A one-dimensional cluster A₃BC with contact forces

The real line holds three bosons A of mass 1, one particle B of mass 4 and a fixed centre C. H = Σpᵢ²/2mᵢ + Σgᵢⱼδ(xᵢ − xⱼ) over ten pairs (ħ = 1), where g(AA) = −4, g(AB) = −1, g(AC) = −2 and g(BC) = −3. Is A₃BC stable, and where is the bottom E of its spectrum?

Decimal bounds, including those on the margin of stability, are rounded outwards (lower ones down, upper ones up). Percentages come from the printed bounds.

A pair of reduced mass μ has the cusp exp(−κ|x|), with κ = −μg: κ(AA) = 4 × 1/2 = 2, κ(AB) = 1 × 4/5 = 4/5, κ(AC) = 2 × 1 = 2 and κ(BC) = 3 × 4 = 12. So A₂ is bound at −½ × 2 × 4 = −4, AB is bound at −½ × 4/5 × 1 = −2/5, AC is bound at −½ × 2 × 2 = −2 and BC is bound at −½ × 12 × 3 = −18.

Share each particle's kinetic energy equally among its attractive pairs (four for A, four for B), which then have reduced masses μ(AA) = 2, μ(AB) = 16/5, μ(AC) = 4 and μ(BC) = 16. That gives E ≥ −Σμg²/2 = −744/5 = −148.8000.

Barta: E is at least the least Hψ/ψ of any positive ψ. The product ψ of the ten cusps cancels every δ, and decays in each gap at the rate a = Σκ of the pairs spanning it. With vᵢ = −∂ᵢ ln ψ/mᵢ, the ten orderings up to reflection have
ordering | a | v | Hψ/ψ = −Σ½mv² | probability, rounded to sum to 1
AAABC | 34/5, 48/5, 42/5, 18 | −34/5, −14/5, 6/5, −12/5, 0 | −982/25 | 0.1549
AAACB | 34/5, 48/5, 42/5, 72/5 | −34/5, −14/5, 6/5, 0, 18/5 | −1342/25 | 0.1937
AABAC | 34/5, 48/5, 104/5, 18 | −34/5, −14/5, −14/5, 14/5, 0 | −1166/25 | 0.0626
AABCA | 34/5, 48/5, 104/5, 34/5 | −34/5, −14/5, −14/5, 0, 34/5 | −1646/25 | 0.1656
AACAB | 34/5, 48/5, 98/5, 72/5 | −34/5, −14/5, 0, 26/5, 18/5 | −1662/25 | 0.0830
AACBA | 34/5, 48/5, 98/5, 34/5 | −34/5, −14/5, 0, 16/5, 34/5 | −1766/25 | 0.1757
ABAAC | 34/5, 98/5, 104/5, 18 | −34/5, −16/5, −6/5, 14/5, 0 | −1206/25 | 0.0306
ABACA | 34/5, 98/5, 104/5, 34/5 | −34/5, −16/5, −6/5, 0, 34/5 | −1686/25 | 0.0811
ACAAB | 34/5, 104/5, 98/5, 72/5 | −34/5, 0, 6/5, 26/5, 18/5 | −1582/25 | 0.0383
BAAAC | 72/5, 98/5, 104/5, 18 | −18/5, −26/5, −6/5, 14/5, 0 | −1102/25 | 0.0145
The least value, in AACBA, proves E ≥ −1766/25 = −70.6400. The probabilities go as 1/Πa, and averaging with their unrounded values gives E ≤ −58.2437.

The v need not be a gradient. Squaring ∂ᵢ + mᵢvᵢ proves E ≥ −max Σ½mv² whenever the separation speeds of two neighbours, before and after their exchange, add up to at least −2g: 8 for AA, 2 for AB, 4 for AC and 6 for BC. The centre C keeps v = 0. The optimum rounds to this, with v reversed and negated in mirror images.
ordering | v | Σ½mv²
AAABC | −8.41, −4.41, −0.41, −2.73, 0 | 60.07795
AAACB | −7.89, −3.89, 0.11, 0, 3.27 | 60.08395
AABAC | −7.98, −3.98, −3.12, 1.2, 0 | 59.9492
AABCA | −7.07, −3.07, −2.91, 0, 5.2 | 60.1611
AACAB | −6.84, −2.84, 0, 4.11, 3.48 | 60.09245
AACBA | −6.53, −2.53, 0, 3.09, 5.72 | 59.9763
ABAAC | −7.62, −3.66, −2.52, 1.48, 0 | 60.0938
ABACA | −6.64, −3.31, −1.47, 0, 5.48 | 60.05265
ACAAB | −5.77, 0, 1.16, 5.16, 3.83 | 59.96985
BAAAC | −4.27, −6.23, −2.23, 1.77, 0 | 59.92515
In AACBA, for instance, AA has 2 × 4 = 8, AC has 2.53 + 1.47 = 4 with ACABA, CB has 3.09 + 2.91 = 6 with AABCA and BA has 2.63 − 0.63 = 2 with AACAB. Hence E ≥ −60.1611.

For an upper bound, let the rate in a gap depend freely on the two groups that it separates: a = 6.6 for A–A₂BC, 14.4 for B–A₃C, 20.3 for C–A₃B, 9.9 for A₂–ABC, 19.4 for AB–A₂C, 21.3 for AC–A₂B and 10 for BC–A₃.
ordering | probability | v | Σ½mv² | contacts Σga
AAABC | 0.1241 | −6.6, −3.3, −0.1, −2.575, 0 | 40.49 | −26.4 − 39.6 − 10 − 60.9 = −136.9
AAACB | 0.1749 | −6.6, −3.3, −0.1, 0, 3.6 | 53.15 | −26.4 − 39.6 − 20 − 43.2 = −129.2
AABAC | 0.0583 | −6.6, −3.3, −2.85, 1, 0 | 43.97 | −26.4 − 9.9 − 21.3 − 40.6 = −98.2
AABCA | 0.1792 | −6.6, −3.3, −2.85, 0, 6.6 | 65.25 | −26.4 − 9.9 − 63.9 − 13.2 = −113.4
AACAB | 0.0902 | −6.6, −3.3, 0, 5, 3.6 | 65.65 | −26.4 − 19.8 − 38.8 − 14.4 = −99.4
AACBA | 0.1967 | −6.6, −3.3, 0, 3.2, 6.6 | 69.49 | −26.4 − 19.8 − 58.2 − 6.6 = −111
ABAAC | 0.0297 | −6.6, −3.2, −1.9, 1, 0 | 44.57 | −6.6 − 19.4 − 85.2 − 40.6 = −151.8
ABACA | 0.0914 | −6.6, −3.2, −1.9, 0, 6.6 | 65.85 | −6.6 − 19.4 − 42.6 − 13.2 = −81.8
ACAAB | 0.0419 | −6.6, 0, 1.9, 5, 3.6 | 62.01 | −13.2 − 42.6 − 77.6 − 14.4 = −147.8
BAAAC | 0.0136 | −3.6, −5, −1.9, 1, 0 | 40.73 | −14.4 − 77.6 − 85.2 − 40.6 = −217.8
The unrounded entries give E ≤ −58.9160, and sums of 3, 8 and 24 such functions, with identical particles told apart and then symmetrized, give −59.2184, −59.4357 and −59.5369 (3.0 s).

Against E ≤ −59.5369, relative gaps are 150% for shared kinetic energy, 19% for Barta and 0.88% for the unrounded v, whose bound is −60.0582 (20 ms). Uncertified, the optimum's multipliers (and the trial state) give probability 0.240 (0.219) to AACBA, 0.200 (0.190) to AABCA and 0.153 (0.162) to AAACB, the trial state's three likeliest orderings, while ⟨δ⟩ is 3.60 (3.55) for AA, 3.93 (3.87) for AB, 4.51 (4.47) for AC and 12.69 (12.66) for BC.

The same bound on the fragments gives thresholds of at least −34.7741 for A + A₂BC, −34 for BC + A₃, at least −31.4668 for B + A₃C, at least −26.0828 for A₂ + ABC, at least −20.0182 for C + A₃B, at least −11.5112 for AB + A₂C and at least −7.7232 for AC + A₂B. So A₃BC is stable, by at least 24.7628, or about 42% of |E|.